Delsarte–Yudin bounds for 58 axes on ℝP³ with the frame potential (1 − r²)^(7/2)

N = 58 undirected axes in ℝ⁴ act as classical particles. Two at an angle θ have the distance r = sin θ. (As unit quaternions they are orientations of a rigid body, and θ is half the rotation angle.) The energy E sums (1 − r²)^(7/2) over all 1653 pairs, and E₀ is its minimum. Particles may coincide.

Bounds are rounded outwards (lower ones down, upper ones up). Gaps and the slack on the trial come from the printed bounds.

With t = cos²θ, a pair has f(t) = t^(7/2). The zonal polynomials of ℝP³ are P₁ = (4t − 1)/3, P₂ = (16t² − 12t + 1)/5, P₃ = (64t³ − 80t² + 24t − 1)/7, P₄ = (256t⁴ − 448t³ + 240t² − 40t + 1)/9, P₅ = (1024t⁵ − 2304t⁴ + 1792t³ − 560t² + 60t − 1)/11, … By the addition theorem, each structure factor S_k = 1 + (1/29) Σ_pairs P_k(t) is a sum of squares. For h = Σ c_k P_k,
E = 1682 c₀ − 29 h(1) + Σ_pairs (f − h) + 29 Σ_(k≥1) c_k S_k,
so E₀ ≥ 1682 c₀ − 29 h(1) if h ≤ f and c₁, c₂, … ≥ 0. Numerically f = 0.0647 + 0.370 P₁ + 0.396 P₂ + 0.155 P₃ + 0.0151 P₄ − 0.00119 P₅ + 0.000237 P₆ − (6.85×10⁻⁵) P₇ + … The negative P₅ term rules out h = f.

Linear programs find h, and interval arithmetic proves h ≤ f. The dual optimum (uncertified) gives a particle w partners at each contact point t, and its first negative S_k shows the least degree worth trying next.
degree | t (w) with w ≥ 0.01 | f(t) | lower bound | next S_k ≤ −0.002 (k ≤ 20) | seconds
1 | 0.237 (57) | 0.006 | 10.6 | S₂ = −9.8 | 0.07
2 | 0 (27.8), 0.463 (29.2) | 0, 0.068 | 57.0 | S₃ = −5.8 | 0.04
3 | 0.084 (39.7), 0.588 (17.3) | 0.0002, 0.156 | 78.17 | S₄ = −3.1 | 0.04
4 | 0.071 (37), 0.529 (19.3), 1 (0.66) | 0.0001, 0.108, 1 | 79.510 | S₆ = −2.0 | 0.05
6 | 0 (6.4), 0.094 (31.7), 0.542 (18.3), 1 (0.59) | 0, 0.0003, 0.117, 1 | 79.567 | S₇ = −0.52 | 0.06
8 | 0.031 (16.3), 0.117 (22.1), 0.545 (18), 1 (0.58) | 5×10⁻⁶, 0.001, 0.12, 1 | 79.569 | – | 0.07

The best of 194 descents has, numerically, 58 inequivalent sites, with t from 0 to 0.830. Its S_k start 6.0×10⁻⁶, 2.1×10⁻⁶, 2.2×10⁻⁵, 0.0029, 2.4, 0.45, 1.3. Its verified energy gives 79.569 ≤ E₀ ≤ 79.699. Random positions average 106.90, so the correlation energy (the amount that the upper bound saves) is 27.20. Relative to the correlation energy, the gap is 254% at degree 1, 83% at 2, 5.6% at 3, 0.69% at 4, 0.49% at 6 and 0.48% at 8.

A short certificate is exactly
h = 0.064545 + 0.36967 P₁ + 0.39479 P₂ + 0.15452 P₃ + 0.01543 P₄ + 0.00104 P₆,
with h ≤ f proved on 14 subintervals. It has h(1) = 0.999995 against f(1) = 1, so E₀ ≥ 79.564. Its slack on the trial is 0.135. From unrounded values, the S_k supply 11.3% of that, including S₆ (10.2%). The table shares out the rest, assigning the trial's pairs to the nearest local minimum of f − h.
t | P₁, P₂, P₃, P₄, P₆ | f | h | pairs | share of slack
0 | −0.333, 0.2, −0.143, 0.111, 0.077 | 0 | −2×10⁻⁷ | 364 | 0.5%
0.089 | −0.215, 0.012, 0.078, −0.107, −0.056 | 0.000210 | 0.000209 | 742 | 9.8%
0.542 | 0.389, −0.161, −0.186, 0.065, −0.027 | 0.117219 | 0.117217 | 504 | 40.1%
1 | 1, 1, 1, 1, 1 | 1.000000 | 0.999995 | 43 | 38.3%

The same h gives E₀ ≥ 0.0322725N² − 0.4999975N for every N.
N | lower | upper
56 | 73.206 | 73.331
57 | 76.353 | 76.484
58 | 79.564 | 79.699
59 | 82.840 | 82.977
60 | 86.181 | 86.324